Band bottom of a body-centred tetragonal array of quantum dots with space group I4₁

A particle in the infinite continuum has H = −∇²/(4π²) + V. The cell is spanned by perpendicular vectors of lengths 1, 1 and 1.5, with the extra translation (1/2, 1/2, 1/2). With centres in fractional coordinates, V = −4 in balls of radius 0.1 centred at (0.2, 0.2, 0.8), (0.2, 0.3, 0.05), (0.3, 0.2, 0.55) and (0.3, 0.3, 0.3); V = −8 in balls of radius 0.15 centred at (0.15, 0.65, 7/8), (0.15, 0.85, 5/8), (0.35, 0.65, 1/8) and (0.35, 0.85, 3/8); and V = 0 elsewhere. Bound its least energy E₀.

Bounds are rounded outwards (lower ones down, upper ones up), and each term in a sum's upper bound is rounded up. Percentage widths come from the printed numbers.

The balls fill f = 8×(4π/3)×0.1³/1.5 ≈ 0.02234 and 8×(4π/3)×0.15³/1.5 ≈ 0.075398 of the cell. So ⟨V⟩ ≈ −0.693, its variance is σ² ≈ 4.7033, and −8 ≤ E₀ ≤ −0.69. Wave vectors are listed in the reciprocal basis, so exp(2πi G·r) is periodic for integers G = (h, j, l) with h + j + l even, and |G|² = h² + j² + (4/9)l². The ground state is periodic, and every wave but the constant has kinetic energy t = |G|² ≥ 13/9. Temple's bound fails, since 13/9 − 8 doesn't exceed ⟨V⟩. Capping all those t at 13/9 lowers H to 13/9 + V minus 13/9 times the projector on the constant. So E is a lower bound if 13/9 + V − E is positive, with harmonic mean at least 13/9. At E = −6.69 that mean is 1/(0.02234/(13/9 + 2.69) + 0.075398/(13/9 − 1.31) + 0.902262/(13/9 + 6.69)) ≈ 1.477.

The Fourier coefficients are V(G) = Σ V f F S, where F = 3(sin x − x cos x)/x³ at x = 2π|G| × radius, and S is the mean of exp(−2πi G·r) over the centres. Let w sum |V(G)|² over a set of equivalent G, so that by Parseval the w total σ². Among the first shells, it vanishes for (0, 0, 2). Off the constant, H ≥ t − 8, so by the Schur complement any E below −59/9 with Σ w/(t − 8 − E) ≤ ⟨V⟩ − E is a lower bound. Try E = −6.65, with F and w calculated from unrounded values:

G | count | t | x | F | S | w | w/(t − 1.35) ≤
(1, 0, 1) | 8 | 13/9 | 0.76, 1.13 | 0.944, 0.877 | 0.195 + 0.099i, 0.416i | 0.41928 | 4.440
(1, 1, 0) | 4 | 2 | 0.89, 1.33 | 0.923, 0.833 | −0.905, 0.655 | 0.25875 | 0.399
(1, 1, 2) | 8 | 34/9 | 1.22, 1.83 | 0.859, 0.702 | −0.077 + 0.056i, −0.345i | 0.1617 | 0.067
(2, 0, 0) | 4 | 4 | 1.26, 1.88 | 0.851, 0.687 | −0.809, −0.309 | 0.1437 | 0.055
(1, 0, 3) | 8 | 5 | 1.40, 2.11 | 0.816, 0.621 | −0.034 − 0.216i, 0.416i | 0.1566 | 0.043
(2, 1, 1) | 8 | 49/9 | 1.47, 2.20 | 0.801, 0.593 | −0.272 − 0.337i, 0.128 + 0.544i | 0.23798 | 0.059
(1, 2, 1) | 8 | 49/9 | 1.47, 2.20 | 0.801, 0.593 | 0.022 − 0.432i, −0.544 − 0.128i | 0.34521 | 0.085

The remaining 2.98, or 63% of σ², has t ≥ 52/9 and adds at most 0.674. The total, 5.822, is under ⟨V⟩ − E ≥ 5.957, so E₀ ≥ −6.65, which beats −6.69.

Now keep all waves below t = Λ, and write [g] for a function's matrix in them. Schur's bound subtracts ([V²] − [V]²)/(Λ − 8 − E) from [V]. Capping the kinetic energy at Λ replaces [V] by [1/(Λ + V − E)]⁻¹ − Λ + E, since a positive g is at least [1/g]⁻¹. Either way, E is a lower bound if t plus that matrix has no eigenvalue below E.

waves | Λ | Ritz (upper) | Schur | capped | width/(⟨V⟩ − E₀) | time
1 | 13/9 | −0.69 | −7.28 | −6.69 | 275% | 3 ms
15 | 34/9 | −1.17 | −6.39 | −5.09 | 179% | 5 ms
59 | 64/9 | −1.79 | −5.10 | −3.81 | 92% | 13 ms
153 | 121/9 | −2.73 | −3.44 | −3.17 | 20% | 62 ms
379 | 229/9 | −2.86 | −3.03 | −3.01 | 6.9% | 0.6 s
975 | 421/9 | −2.878 | −2.947 | −2.940 | 2.8% | 9.6 s

So −2.940 ≤ E₀ ≤ −2.878. The table's percentages take ⟨V⟩ − E₀ as 2.185. From 153 waves on, the width falls about as Λ^−1.6. The Ritz state has kinetic energy 2.6, and 0.10% and 68% of its weight in the two sets of balls, which fill 2.2% and 7.5%.

Second-order perturbation theory has Σw/t ≈ 0.2903 + 0.1294 + 0.0428 + 0.0359 + 0.0313 + 0.0437 + 0.0634, plus at most 0.516. Its energy, in [−1.85, −1.32], is provably too high.

At other strengths:

V scaled by | ⟨V⟩ | capped, one wave | E₀ from 379 waves
−1 | 0.69 | 0.11 | [0.309, 0.324]
0.25 | −0.17 | −0.83 | [−0.250, −0.244]
1 | −0.69 | −6.69 | [−3.01, −2.86]
4 | −2.77 | −30.67 | [−24.81, −23.84]